Bound states of a network with six attractive vertices and one lead

The wires are AB, AD, DG, FH, GI, JL, KL of length 1; AC, AH, BE, CF, EL, IJ, JK of length 2. A half-infinite lead starts at K. A continuous ψ has the energy ∫ψ′² + Σαψ(vertex)², with α = −1 at B, C, D, E, F and G; α = 0 at A, J, K and L; α = 2 at H and I. Count the levels λ = −κ² below the continuum, and bound them.

Bounds on λ and κ are rounded outwards (lower ones down, upper ones up), and for the supersolution κ coth κℓ is rounded down and κ/sinh κℓ up. Percentages and factors come from the printed bounds, and are rounded up.

For given vertex values, named after the vertices, the least energy is approached with ψ linear on the wires and nearly constant on the leads:

3A² + B²/2 + D² + F²/2 + G² + 7H²/2 + 7I²/2 + 2J² + 3K²/2 + 5L²/2 − 2AB − AC − 2AD − AH − BE − CF − 2DG − EL − 2FH − 2GI − IJ − JK − 2JL − 2KL
= (1/2)(B − 2A − E)² + (D − A − G)² − (1/2)(E + 2A + L)² + (1/2)(F − C − 2H)² − (1/2)(C + A + 2H)² + (7/2)(H + A/7)² + (17/7)(A − 7G/17 + 7L/17)² − (7/17)(G + 17I/7 − L)² + (83/14)(I − 7J/83 − 14L/83)² + (325/166)(J − 83K/325 − 36L/65)² + (446/325)(K − 415L/446)² + (465/446)L².

With three negative squares, there are exactly three negative levels.

Cutting every wire at its midpoint lowers all levels, and forcing ψ = 0 at a vertex's neighbours raises the lowest. Either way, each attractive vertex is left at the centre of a star, whose κ solves one equation.

vertex | cut star | pinned star
B, F | κ[tanh(κ/2) + tanh(κ)] = 1, κ ≤ 0.888 | unbound: Σ1/ℓ = 3/2 ≥ 1
C, E | κ[2 tanh(κ)] = 1, κ ≤ 0.772 | unbound: Σ1/ℓ = 1 ≥ 1
D, G | κ[2 tanh(κ/2)] = 1, κ ≤ 1.044 | unbound: Σ1/ℓ = 2 ≥ 1

So λ₁ ≥ −1.09. No pinned star binds, though the network does.

For given vertex values, the least energy plus κ²∫ψ² is a quadratic form. Its matrix Q has the diagonal α + κ×(leads) + Σκ coth κℓ and the off-diagonals −κ/sinh κℓ. At κ = 0.68, (κ coth κℓ, κ/sinh κℓ) is (1.149, 0.927) for ℓ = 1; (0.775, 0.374) for ℓ = 2. Rounded down and applied to (26, 40, 32, 50, 32, 21, 44, 8, 11, 5, 4, 7), Q gives

A: 3.848×26 − 0.927×(40 + 50) − 0.374×(32 + 8) = 1.658
B: 0.924×40 − 0.927×26 − 0.374×32 = 0.89
C: 0.550×32 − 0.374×(26 + 21) = 0.022
D: 1.298×50 − 0.927×(26 + 44) = 0.01
E: 0.550×32 − 0.374×(40 + 7) = 0.022
F: 0.924×21 − 0.374×32 − 0.927×8 = 0.02
G: 1.298×44 − 0.927×(50 + 11) = 0.565
H: 3.924×8 − 0.374×26 − 0.927×21 = 2.201
I: 3.924×11 − 0.927×44 − 0.374×5 = 0.506
J: 2.699×5 − 0.374×(11 + 4) − 0.927×7 = 1.396
K: 2.604×4 − 0.374×5 − 0.927×7 = 2.057
L: 3.073×7 − 0.374×32 − 0.927×(5 + 4) = 1.2

Such a positive vector with no negative row (a supersolution) makes Q positive semidefinite, so λ₁ ≥ −0.4624. In general Q has one negative pivot for each level below −κ². Take the pivots from A to L.

At κ = 0.67 they are 3.83, 0.689, 0.488, 0.961, 0.307, 0.605, 0.316, 1.82, 0.616, 2.45, 2.53, 0.288, and at 0.669 the negative one is L's −0.090, so −0.4489 ≤ λ₁ ≤ −0.4475.
At κ = 0.521 they are 3.52, 0.498, 0.262, 0.667, −0.171, 0.402, 0.618, 1.38, 1.42, 2.30, 2.20, 0.102, and at 0.52 the negative ones are E's −0.18 and L's −0.0043, so −0.2715 ≤ λ₂ ≤ −0.2704.
At κ = 0.468 they are 3.42, 0.438, 0.187, 0.493, −0.552, 0.044, 0.345, −17.4, 1.09, 2.18, 2.09, 8.1×10⁻⁵, and at 0.467 the negative ones are E's −0.56, H's −21 and L's −0.12, so −0.21903 ≤ λ₃ ≤ −0.21808.

Against those upper bounds, κ² of the deepest cut stars overstates the binding energies by at most a factor of 2.5, a factor of 4.1 and a factor of 3.7, and the supersolution, with κ set just above the numerical ground state's, overstates the first by at most 3.4%.